Bounds on the charge gap of a seven-site cluster with 14 bonds in the Hubbard model

The seven sites have one orbital each, and the 14 bonds are 1–2–3, 4–5–6, 1–3, 1–4, 1–5, 1–6, 1–7, 2–4, 2–5, 2–6, 2–7 and 4–7. The Hamiltonian is H = −t Σ hᵢⱼ + U Σ nᵢ↑nᵢ↓, where hᵢⱼ = Σσ (c†ᵢσ cⱼσ + h.c.) hops along a bond. Here t = 1 and U = 12, so energies are in units of t.

E(N) is the lowest energy of this finite lattice model with N electrons and any spin. We bound Δ = E(8) + E(6) − 2E(7).

Bounds are rounded outwards (lower ones down, upper ones up). Differences and percentages come from the printed numbers.

The one-electron levels are −4.3353, −0.6180, −0.3893, 0.5432, 1, 1.6180 and 2.1814, so seven free electrons leave an open shell, with one in the orbital at 0.5432. Site by site, the frontier orbital is (0.08, 0.08, −0.28, −0.43, −0.43, 0.52, 0.52) at 0.5432.

energy | N = 6 | N = 7 | N = 8 | second difference
free electrons | −10.6852 | −10.1420 | −9.5988 | 0.0000
least interaction energy | 0 | 0 | 12 | 12
best determinant found (upper bounds) | −3.522 | −1.631 | 7.595 | 7.335
Lanczos vector (upper bounds) | −4.674 | −2.074 | 7.384 | 6.858

The Lanczos vectors have spins 0, 1/2 and 1. To prove Δ > 0, lower bounds on E(6) and E(8) must add up to more than 2×(−2.074) = −4.148. For each N we minimize ⟨H⟩ over moments for which ⟨A†B⟩ is a positive semidefinite matrix and ⟨A†(Σnᵢ − N)⟩ = 0, averaging over the four permutations of the sites that preserve H, and verify the dual solution in interval arithmetic. For N = 7 every multiplet has a member with total Sᶻ = ½, so that is fixed too. At odd N, operators that lead to an impossible sector are set to annihilate the state. Rung 0 draws A and B from 1, cᵢσ, nᵢ, nᵢ↑nᵢ↓, cᵢ↑cᵢ↓ and the spins Sᵢ, and each later rung adds a family, all together with adjoints, spin-rotated images and i ↔ j.

rung | added | most moments | seconds | E(6) ≥ | E(7) ≥ | E(8) ≥ | Δ ≥ | Δ ≤
0 | – | 133 | 0.1 | −10.516 | −9.581 | 2.817 | −3.551 | 21.872
1 | nᵢ↓cᵢ↑ on the 7 sites | 187 | 0.2 | −6.338 | −3.470 | 5.840 | 3.650 | 9.650
2 | Sᶻᵢcⱼ↑ + S⁻ᵢcⱼ↓ on the 14 bonds | 541 | 0.7 | −5.252 | −2.327 | 6.939 | 5.835 | 7.364
3 | Sᶻᵢcₖ↑ + S⁻ᵢcₖ↓ on the 7 pairs i, k two bonds apart | 901 | 1.6 | −5.024 | −2.167 | 6.989 | 6.113 | 7.044
4 | Sᵢ×Sⱼ on the 14 bonds | 955 | 1.4 | −5.024 | −2.166 | 6.989 | 6.113 | 7.042
5 | c†ᵢσ cⱼσ′ and cᵢσ cⱼσ′ on the 14 bonds | 1276 | 2.5 | −4.978 | −2.159 | 7.007 | 6.177 | 7.028
6 | S⁺ᵢcⱼ↓ on the 14 bonds | 1610 | 11 | −4.975 | −2.145 | 7.009 | 6.182 | 7.000
7 | nᵢcⱼ↑ on the 14 bonds | 2201 | 31 | −4.907 | −2.137 | 7.068 | 6.309 | 6.984

Rung 1 is the first to prove Δ > 0. By the last, seven electrons are favoured over both 6 and 8 for every chemical potential between −2.074 + 4.907 = 2.833 and 7.068 + 2.074 = 9.142. Rung 3 shows that the determinants' 7.335 is too high. The last brackets on the three energies are 0.233, 0.063 and 0.316 wide, which makes that on Δ 0.675 wide, or 9.8% of the trial states' |Δ|.

Rung 7 gives these bounds when it is told less about the sector.

rung 7 with | E(6) ≥ | E(7) ≥ | E(8) ≥ | Δ ≥ | Δ ≤
no condition on Sᶻ | −4.907 | −2.177 | 7.068 | 6.309 | 7.064
only ⟨Σnᵢ⟩ = N | −4.909 | −2.177 | 7.067 | 6.306 | 7.064

These are some of the last rung's uncertified moments, with the symmetry-averaged trial states' in brackets.

moment | N = 6 | N = 7 | N = 8
⟨n₁⟩ | 0.781 (0.715) | 1.010 (1.010) | 1.175 (1.187)
⟨n₃⟩ | 0.902 (0.887) | 0.997 (0.997) | 1.056 (1.051)
⟨n₄⟩ | 0.886 (0.921) | 0.997 (0.997) | 1.172 (1.172)
⟨n₆⟩ | 0.882 (0.920) | 0.994 (0.994) | 1.125 (1.116)
Σ⟨nᵢ↑nᵢ↓⟩ | 0.127 (0.128) | 0.161 (0.150) | 1.062 (1.051)

Around other electron numbers, rung 7 gives:

N | E(N) ≥ | E(N) ≤ | Δ ≥ | trial Δ | Δ ≤
3 | −7.771 | −7.767 | – | – | –
4 | −7.756 | −7.691 | 0.785 | 0.878 | 1.008
5 | −6.826 | −6.737 | 0.811 | 1.109 | 1.287
6 | −4.907 | −4.674 | 0.385 | 0.537 | 1.003
7 | −2.137 | −2.074 | 6.309 | 6.858 | 6.984
8 | 7.068 | 7.384 | 1.365 | 1.662 | 2.294
9 | 18.270 | 18.504 | 0.194 | 0.615 | 1.083
10 | 30.134 | 30.239 | 0.549 | 0.785 | 0.995
11 | 42.757 | 42.759 | – | – | –